Rydberg blockade on a 22-site patch of the triangular lattice, at detuning Δ = 0

22 atoms sit on a triangular grid of spacing 1 (dots are empty):
   1   2   3   .   .
 4   5   6   7   .
   8   9  10  11   .
 .  12  13  14  15
   .  16  17  18  19
 .   .  20  21  22
A radius of 1.9 blockades 84 pairs. No such pair may be doubly excited. In units of half the Rabi frequency, H = −Σ σˣᵢ − Δk on the allowed configurations, where k counts excited atoms and Δ = 0. Bound the lowest energy E₀.

Bounds, including those on Hψ/ψ, ⟨k⟩ and the cliques' levels, are rounded outwards (lower ones down, upper ones up). Widths come from the printed bounds.

Keeping the blockade only inside the cliques {1,4,5,8}, {2,3,6,7}, {9,12,13,16}, {10,11,14,15}, {17,20}, {18,19,21,22} enlarges the space, which can only lower the energy. Each clique is then a superatom whose drive grows as √size, with lowest level −√4 = −2 and −√2 > −1.415, so E₀ ≥ −5×2 − 1.415 = −11.415.

Off-diagonal elements are ≤ 0, so E₀ ≥ min Hψ/ψ for any ψ > 0 (Barta). The N(k) configurations with k excitations leave at most F(k) atoms free to be excited. Take ψ = 0.52ᵏ. Then Hψ/ψ (last column) is lowest for an excited set that leaves the most free:
k | N | such a set | its free atoms | F | −k/0.52 − 0.52F ≥
0 | 1 | {} | {1…22} | 22 | −11.44
1 | 22 | {1} | {3,7,9…22} | 16 | −10.25
2 | 147 | {1,3} | {9,11…22} | 13 | −10.61
3 | 356 | {1,3,9} | {11,15,17…22} | 8 | −9.93
4 | 323 | {1,3,9,11} | {17,19,20,21,22} | 5 | −10.3
5 | 98 | {1,3,9,11,19} | {17,20} | 2 | −10.66
6 | 10 | {1,3,9,11,17,19} | {} | 0 | −11.54
So this ψ gives E₀ ≥ −11.54. From above, ψ = 0.45ᵏ weights the rows by N×0.2025ᵏ ≈ 1, 4.46, 6.03, 2.96, 0.543, 0.0334, 0.000690. The unrounded weights give ⟨k⟩ ≥ 1.846, so E₀ ≤ −(2/0.45)⟨k⟩ ≤ −8.20.

Now let ψ be any function of k. Barta gives E₀ ≥ −10.32 if every ratio r(k) = ψ(k+1)/ψ(k) has F(k)r(k) ≤ 10.32 − k/r(k−1). Rounding each down:
  r(0) = 10.32/22 → 0.469
  r(1) = (10.32 − 1/0.469)/16 → 0.5117
  r(2) = (10.32 − 2/0.5117)/13 → 0.4931
  r(3) = (10.32 − 3/0.4931)/8 → 0.5295
  r(4) = (10.32 − 4/0.5295)/5 → 0.5531
  r(5) = (10.32 − 5/0.5531)/2 → 0.64
and finally 10.32 − 6/0.64 ≈ 0.95 ≥ 0. This is a tridiagonal eigenproblem with squared off-diagonals (k+1)F(k) = 22, 32, 39, 32, 25, 12. Rayleigh's upper bound replaces F(k) by its mean (k+1)N(k+1)/N(k), giving 22, 2²×147/22 ≈ 26.7, 3²×356/147 ≈ 21.8, 4²×323/356 ≈ 14.5, 5²×98/323 ≈ 7.59, 6²×10/98 ≈ 3.67.

Or each excited atom brings its own factor:
atoms | neighbours | factor | true occupation ≈
1, 22 | 1: {2,4,5,6,8} | 0.54 | 0.16
3, 20 | 3: {2,5,6,7,10} | 0.54 | 0.23
4, 19 | 4: {1,2,5,8,9} | 0.54 | 0.15
2, 21 | 2: {1,3…7,9} | 0.45 | 0.06
7, 16 | 7: {2,3,6,9,10,11,14} | 0.45 | 0.07
8, 15 | 8: {1,4,5,6,9,12,13} | 0.45 | 0.07
11, 12 | 11: {6,7,10,13,14,15,18} | 0.54 | 0.17
5, 18 | 5: {1,2,3,4,6,8,9,10,12} | 0.45 | 0.03
6, 17 | 6: {1,2,3,5,7…11,13} | 0.54 | 0.03
9, 14 | 9: {2,4…8,10,12,13,14,16} | 0.54 | 0.05
10, 13 | 10: {3,5,6,7,9,11…15,17} | 0.45 | 0.03
Of the 957 configurations, none is worse than the first of these three:
  {3,4,11,12,19,20} excited, none free: −6/0.54 ≥ −11.112
  {2,8,10,16,18} excited, none free: −5/0.45 ≥ −11.112
  {1,3,9,11,17,19} excited, none free: −6/0.54 ≥ −11.112
So E₀ ≥ −11.112, against −11.54 with one factor.

Barta's and Rayleigh's bounds, each optimized separately, with parameters counted after symmetry and widths relative to the 8.5353 that driving provably gains:
  ψ(k), from the two tridiagonal eigenvalues (6 parameters): [−10.3134, −8.2574], 24%
  a factor per excited atom (11 parameters): [−11.0454, −8.4780], 30%
  × a function of k (16 parameters): [−9.7674, −8.4962], 15%
  × a factor per free atom (27 parameters, 0.1 s): [−8.8019, −8.5309], 3.2%
  × pair factors at distance 2 in the blockade graph (76 parameters, 0.6 s): [−8.5992, −8.5344], 0.76%
  eigenvector (all 957 configurations): [−8.5354, −8.5353]

Eigenvectors also give E₀ ≥ −8.0403 at Δ = −0.25 and −9.0893 at 0.25. By concavity in Δ, the ground state's ⟨k⟩ lies between 4(8.5353 − 8.0403) = 1.98 and 4(9.0893 − 8.5353) = 2.216.